Seven impenetrable particles of unequal masses

Point particles of masses 1, 2, 6, 2, 1, 6 and 1 keep that order in a hard box of length 1. H = −Σ(1/mᵢ)∂ᵢ², and ψ vanishes at every contact, so this is a billiard in a 7-simplex. Bound its ground energy E, in units of π².

Bounds are rounded outwards (lower ones down, upper ones up). Percentages come from the printed bounds.

Equal masses m are free fermions with E = 140/m, and adding mass lowers E, so 70/3 ≤ E ≤ 140.

Let s₀, …, s₇ be the gaps. Their product φ is positive, and its local energy Hφ/φ, whose minimum is a lower bound (Barta), is 2/(s₀s₁) + 1/(s₁s₂) + 1/(3s₂s₃) + 1/(s₃s₄) + 2/(s₄s₅) + 1/(3s₅s₆) + 2/(s₆s₇). Apply AM–GM with the weights (7, 4, 2, 4, 7, 1, 8)/33. The resulting monomial is least at s = (7, 11, 6, 6, 11, 8, 9, 8)/66, so π²E ≥ 8×33³/(6¹³·7²¹·8³²·9⁹·11²²·12²)^(1/33), or E ≥ 53.01.

Dropping the kinetic energy of every (k + 1)-th particle turns it into a wall that may stand anywhere. A block between walls costs e/length², and by Hölder the blocks together cost at least (Σ∛e)³. Unequal blocks are triangles and tetrahedra, certified by finite elements. Their e and all cube roots are rounded down.

k | frozen particles | blocks' masses and e | cost
1 | 1, 3, 5, 7 | (2) 1/2; (2) 1/2; (6) 1/6 | (0.793 + 0.793 + 0.550)³ ≥ 9.745
1 | 2, 4, 6 | (1) 1; (6) 1/6; (1) 1; (1) 1 | (1 + 0.550 + 1 + 1)³ ≥ 44.73
2 | 1, 4, 7 | (2, 6) 1.555; (1, 6) 2.475 | (1.158 + 1.352)³ ≥ 15.81
2 | 2, 5 | (1) 1; (6, 2) 1.555; (6, 1) 2.475 | (1 + 1.158 + 1.352)³ ≥ 43.24
2 | 3, 6 | (1, 2) 3.643; (2, 1) 3.643; (1) 1 | (1.538 + 1.538 + 1)³ ≥ 67.71
3 | 1, 5 | (2, 6, 2) 5.418; (6, 1) 2.475 | (1.756 + 1.352)³ ≥ 30.02
3 | 2, 6 | (1) 1; (6, 2, 1) 6.832; (1) 1 | (1 + 1.897 + 1)³ ≥ 59.18
3 | 3, 7 | (1, 2) 3.643; (2, 1, 6) 6.729 | (1.538 + 1.887)³ ≥ 40.17
3 | 4 | (1, 2, 6) 6.832; (1, 6, 1) 9.806 | (1.897 + 2.140)³ ≥ 65.79

Each particle moves in k of its k + 1 rows, so E ≥ 9.745 + 44.73 ≥ 54.47, E ≥ (15.81 + 43.24 + 67.71)/2 ≥ 63.38 and E ≥ (30.02 + 59.18 + 40.17 + 65.79)/3 ≥ 65.05. From above, try Πsᵃ, with a power a for each gap.

gap | adjacent Σ1/m | a | Σ(1/m)/(2a − 1) | mean s
s₀ | 1 | 3/2 | 1/2 | 4/32 = 0.125
s₁ | 1 + 1/2 = 3/2 | 7/4 | 3/5 | 4.5/32 = 0.141
s₂ | 1/2 + 1/6 = 2/3 | 5/4 | 4/9 | 3.5/32 = 0.109
s₃ | 1/6 + 1/2 = 2/3 | 5/4 | 4/9 | 3.5/32 = 0.109
s₄ | 1/2 + 1 = 3/2 | 7/4 | 3/5 | 4.5/32 = 0.141
s₅ | 1 + 1/6 = 7/6 | 3/2 | 7/12 | 4/32 = 0.125
s₆ | 1/6 + 1 = 7/6 | 3/2 | 7/12 | 4/32 = 0.125
s₇ | 1 | 3/2 | 1/2 | 4/32 = 0.125

With Σ(2a + 1) = 32 and the fourth column's sum, Dirichlet's integral gives π²E ≤ 31×30×(383/90)/4. A polynomial factor improves on it:

degree | terms | E ≤ | excess over 67.71 | time
0 | 1 | 100.3 | 48% | 9 ms
1 | 8 | 100.1 | 48% | 9 ms
2 | 36 | 90.86 | 34% | 10 ms
3 | 120 | 89.11 | 32% | 30 ms

So 67.71 ≤ E ≤ 89.11, where the lower bound is the cost of freezing particles 3 and 6, since each row is a bound by itself. The last trial state has the mean gaps (0.122, 0.141, 0.108, 0.109, 0.142, 0.130, 0.127, 0.121).